Envelope bounds from Coulomb and oscillator tangents

(a) A particle in four dimensions has H = −∇² + V with V = ln(r² + 2) (ħ²/2m = 1). E(n, ℓ) is the level with n radial nodes and angular momentum ℓ. Enclose E(0, 1), E(0, 4) and E(1, 2).
(b) As in (a), with V = 4 ln(r² + 2).
(c) As in (a), with V = 8 ln(r² + 2).

Bounds are rounded outwards (lower ones down, upper ones up). Percentage gaps come from the rounded numbers as printed.

(a) Here V′ = 2r/(r² + 2), and
  (r²V′)′ = 2r²(r² + 6)/(r² + 2)² ≥ 0
  (V′/r)′ = −4r/(r² + 2)² ≤ 0
So V is convex in −1/r and concave in r². It lies above each tangent A − Z/r, with levels A − Z²/(2n + 2ℓ + 3)², and below each tangent B + ω²r², with levels B + ω(4n + 2ℓ + 4).

E(0, 1). The best Coulomb contact solves r³V′ = 25/2, near r = 2.80. At r = 8/3, Z = r²V′ = 512/123 and A = V + rV′ = 64/41 + ln(82/9), so E ≥ 64/41 + ln(82/9) − (512/615)² > 3.077. For the oscillator r³V′ = 18 near 3.27. At r = 3, ω² = V′/(2r) = 1/11 and B = V − rV′/2 = ln 11 − 9/11, so E ≤ ln 11 − 9/11 + 6√(1/11) < 3.389.

E(0, 4). The best Coulomb contact solves r³V′ = 121/2, near r = 5.67. At r = 11/2, Z = r²V′ = 1331/129 and A = V + rV′ = 242/129 + ln(129/4), so E ≥ 242/129 + ln(129/4) − (121/129)² > 4.469. For the oscillator r³V′ = 72 near 6.16. At r = 6, ω² = V′/(2r) = 1/38 and B = V − rV′/2 = ln 38 − 18/19, so E ≤ ln 38 − 18/19 + 12√(1/38) < 4.637.

E(1, 2). The best Coulomb contact solves r³V′ = 81/2, near r = 4.70. At r = 5, Z = r²V′ = 250/27 and A = V + rV′ = 50/27 + ln 27, so E ≥ 50/27 + ln 27 − (250/243)² > 4.089. For the oscillator r³V′ = 72 near 6.16. At r = 6, ω² = V′/(2r) = 1/38 and B = V − rV′/2 = ln 38 − 18/19, so E ≤ ln 38 − 18/19 + 12√(1/38) < 4.637.

The bounds, and their gap as a share of the state's kinetic energy, are
level | lower | upper | numerical (uncertified) | kinetic energy (uncertified) | gap
E(0, 1) | 3.077 | 3.389 | 3.2552 | 0.801 | 39%
E(0, 4) | 4.469 | 4.637 | 4.5492 | 0.940 | 18%
E(1, 2) | 4.089 | 4.637 | 4.3882 | 0.910 | 60%

(b) Here V′ = 8r/(r² + 2), and
  (r²V′)′ = 8r²(r² + 6)/(r² + 2)² ≥ 0
  (V′/r)′ = −16r/(r² + 2)² ≤ 0
So V is convex in −1/r and concave in r².

E(0, 1). The best Coulomb contact solves r³V′ = 25/2, near r = 1.65. At r = 5/3, Z = r²V′ = 1000/129 and A = V + rV′ = 200/43 + 4 ln(43/9), so E ≥ 200/43 + 4 ln(43/9) − (200/129)² > 8.50. For the oscillator r³V′ = 18 near 1.88. At r = 2, ω² = V′/(2r) = 2/3 and B = V − rV′/2 = 4 ln 6 − 8/3, so E ≤ 4 ln 6 − 8/3 + 6√(2/3) < 9.40.

E(0, 4). The best Coulomb contact solves r³V′ = 121/2, near r = 3.03. At r = 3, Z = r²V′ = 216/11 and A = V + rV′ = 72/11 + 4 ln 11, so E ≥ 72/11 + 4 ln 11 − (216/121)² > 12.95. For the oscillator r³V′ = 72 near 3.27. At r = 7/2, ω² = V′/(2r) = 16/57 and B = V − rV′/2 = 4 ln(57/4) − 196/57, so E ≤ 4 ln(57/4) − 196/57 + 12√(16/57) < 13.55.

E(1, 2). The best Coulomb contact solves r³V′ = 81/2, near r = 2.57. At r = 5/2, Z = r²V′ = 500/33 and A = V + rV′ = 200/33 + 4 ln(33/4), so E ≥ 200/33 + 4 ln(33/4) − (500/297)² > 11.66. For the oscillator r³V′ = 72 near 3.27. At r = 3, ω² = V′/(2r) = 4/11 and B = V − rV′/2 = 4 ln 11 − 36/11, so E ≤ 4 ln 11 − 36/11 + 12√(4/11) < 13.56.

The bounds, and their gap as a share of the state's kinetic energy, are
level | lower | upper | numerical (uncertified) | kinetic energy (uncertified) | gap
E(0, 1) | 8.50 | 9.40 | 9.115 | 2.40 | 38%
E(0, 4) | 12.95 | 13.55 | 13.269 | 3.29 | 18%
E(1, 2) | 11.66 | 13.56 | 12.833 | 3.12 | 61%

(c) Here V′ = 16r/(r² + 2), and
  (r²V′)′ = 16r²(r² + 6)/(r² + 2)² ≥ 0
  (V′/r)′ = −32r/(r² + 2)² ≤ 0
So V is convex in −1/r and concave in r².

E(0, 1). The best Coulomb contact solves r³V′ = 25/2, near r = 1.30. At r = 4/3, Z = r²V′ = 512/51 and A = V + rV′ = 128/17 + 8 ln(34/9), so E ≥ 128/17 + 8 ln(34/9) − (512/255)² > 14.13. For the oscillator r³V′ = 18 near 1.47. At r = 3/2, ω² = V′/(2r) = 32/17 and B = V − rV′/2 = 8 ln(17/4) − 72/17, so E ≤ 8 ln(17/4) − 72/17 + 6√(32/17) < 15.58.

E(0, 4). The best Coulomb contact solves r³V′ = 121/2, near r = 2.29. At r = 7/3, Z = r²V′ = 5488/201 and A = V + rV′ = 784/67 + 8 ln(67/9), so E ≥ 784/67 + 8 ln(67/9) − (5488/2211)² > 21.60. For the oscillator r³V′ = 72 near 2.45. At r = 5/2, ω² = V′/(2r) = 32/33 and B = V − rV′/2 = 8 ln(33/4) − 200/33, so E ≤ 8 ln(33/4) − 200/33 + 12√(32/33) < 22.64.

E(1, 2). The best Coulomb contact solves r³V′ = 81/2, near r = 1.96. At r = 2, Z = r²V′ = 64/3 and A = V + rV′ = 32/3 + 8 ln 6, so E ≥ 32/3 + 8 ln 6 − (64/27)² > 19.38. For the oscillator r³V′ = 72 near 2.45. At r = 5/2, ω² = V′/(2r) = 32/33 and B = V − rV′/2 = 8 ln(33/4) − 200/33, so E ≤ 8 ln(33/4) − 200/33 + 12√(32/33) < 22.64.

The bounds, and their gap as a share of the state's kinetic energy, are
level | lower | upper | numerical (uncertified) | kinetic energy (uncertified) | gap
E(0, 1) | 14.13 | 15.58 | 15.212 | 3.92 | 37%
E(0, 4) | 21.60 | 22.64 | 22.231 | 5.82 | 18%
E(1, 2) | 19.38 | 22.64 | 21.593 | 5.50 | 59%